The Neumann gap of a polyomino of 20 squares

· · · · A · · ·
· · · B C D · ·
· · E F G H I ·
· · J K L M N O
P Q R S T · · ·

With ∂ψ/∂n = 0 on the boundary of these 20 unit squares, the continuum −∇² has λ₁ = 0. Bound λ₂. Refine the bounds with high-order elements.

Bounds are rounded outwards (lower ones down, upper ones up). Widths come from the printed bounds.

Let m be the mean of ψ on a square. Over adjacent pairs, Σ(m − m′)² ≤ ∫|∇ψ|², and the variance within the squares is at most ∫|∇ψ|²/π². Adding the variances between and within them gives 1/λ₂ ≤ 1/a + 1/π², where a is the gap of the squares' graph Laplacian.

Dropping BF, DH, EJ, FK, HM, IN, RS and ST leaves a tree. Join every pair of squares by its path. By Cauchy–Schwarz, 20/a is at most the largest total length of the paths through one link.

link | smaller side | sizes | each side's summed distances to it | total length
GL | ABCDEFGHI | 9, 11 | 13, 24 | 9×11 + 11×13 + 9×24 = 458
KL | JKPQRS | 6, 14 | 11, 29 | 6×14 + 14×11 + 6×29 = 412
JK | JPQR | 4, 16 | 6, 44 | 4×16 + 16×6 + 4×44 = 336
JR | PQR | 3, 17 | 3, 60 | 3×17 + 17×3 + 3×60 = 282
CG | ABCD | 4, 16 | 3, 41 | 4×16 + 16×3 + 4×41 = 276
LM | MNO | 3, 17 | 3, 40 | 3×17 + 17×3 + 3×40 = 222
QR | PQ | 2, 18 | 1, 77 | 2×18 + 18×1 + 2×77 = 208
MN | NO | 2, 18 | 1, 57 | 2×18 + 18×1 + 2×57 = 168
FG | EF | 2, 18 | 1, 45 | 2×18 + 18×1 + 2×45 = 144
GH | HI | 2, 18 | 1, 45 | 2×18 + 18×1 + 2×45 = 144
PQ | P | 1, 19 | 0, 95 | 19 + 95 = 114
NO | O | 1, 19 | 0, 75 | 19 + 75 = 94
EF | E | 1, 19 | 0, 63 | 19 + 63 = 82
HI | I | 1, 19 | 0, 63 | 19 + 63 = 82
AC | A | 1, 19 | 0, 59 | 19 + 59 = 78
BC | B | 1, 19 | 0, 59 | 19 + 59 = 78
CD | D | 1, 19 | 0, 59 | 19 + 59 = 78
KS | S | 1, 19 | 0, 53 | 19 + 53 = 72
LT | T | 1, 19 | 0, 45 | 19 + 45 = 64

So a ≥ 10/229 and λ₂ ≥ 0.0434. The full Laplacian has the diagonal (1, 2, 4, 2, 2, 4, 4, 4, 2, 3, 4, 4, 3, 3, 1, 1, 2, 3, 3, 2). With 0.191 taken off it, the pivots are 0.809, 1.81, 2.02, 1.31, 1.81, 2.50, 2.37, 2.09, 1.33, 2.06, 2.26, 2.03, 0.674, −2.43, 1.22, 0.809, 0.573, 0.559, 0.310, 0.078. Only N's is negative, so a > 0.191 and λ₂ ≥ 0.187. From above, try a bilinear ψ with these corner values:

  ·   ·   ·   ·  −6  −6   ·   ·   ·
  ·   ·   ·  −3  −5  −6  −7   ·   ·
  ·   ·   3   0  −3  −6  −8 −10   ·
  ·   ·   5   4   0  −5  −9 −11 −13
 24  21  12   7   2  −2  −9 −12 −13
 24  21  15   8   3   1   ·   ·   ·

Summed from A to T, ∫|∇ψ|² = (4 + 76 + 34 + 16 + 82 + 148 + 124 + 58 + 30 + 220 + 160 + 160 + 204 + 40 + 16 + 54 + 360 + 244 + 156 + 82)/6 = 378, ∫ψ² = (1192 + 310 + 916 + 1648 + 364 + 76 + 502 + 1792 + 3264 + 1870 + 460 + 136 + 1506 + 3802 + 5410 + 18252 + 10890 + 4090 + 978 + 76)/36 = 9589/6 and ∫ψ = −1/2. Without its mean, ψ gives λ₂ ≤ 0.237. On triangles of diameter h, Crouzeix–Raviart elements with Liu's correction, and conforming linear ones, give these lower and upper bounds:

h | edges | lower | upper | width/upper | time
1 | 133 | 0.202 | 0.236 | 14% | 8 ms
1/2 | 506 | 0.211 | 0.224 | 5.8% | 20 ms
1/4 | 1972 | 0.2148 | 0.2196 | 2.2% | 30 ms
1/8 | 7784 | 0.2162 | 0.2181 | 0.87% | 0.4 s (also bounding λ₃ to λ₆)

The finest mesh also proves λ₃ ≥ ρ = 0.432. For a normalized trial state u of energy Λ < ρ and a field σ with div σ = −Λu and σ·n = 0 on the walls, let η² = ∫|σ − ∇u|². Lehmann–Goerisch gives 1/λ₂ ≤ 1/Λ + ρη²/(Λ²(ρ − Λ)).

degree | triangles | η² | lower | upper Λ | width/upper | time
2 | 80 | 0.00343 | 0.2127 | 0.21954 | 3.1% | 20 ms
3 | 248, graded | 4.7×10⁻⁵ | 0.217065 | 0.2171601 | 0.044% | 40 ms
4 | 416, graded | 1.3×10⁻⁶ | 0.2171244 | 0.2171271 | 0.0012% | 90 ms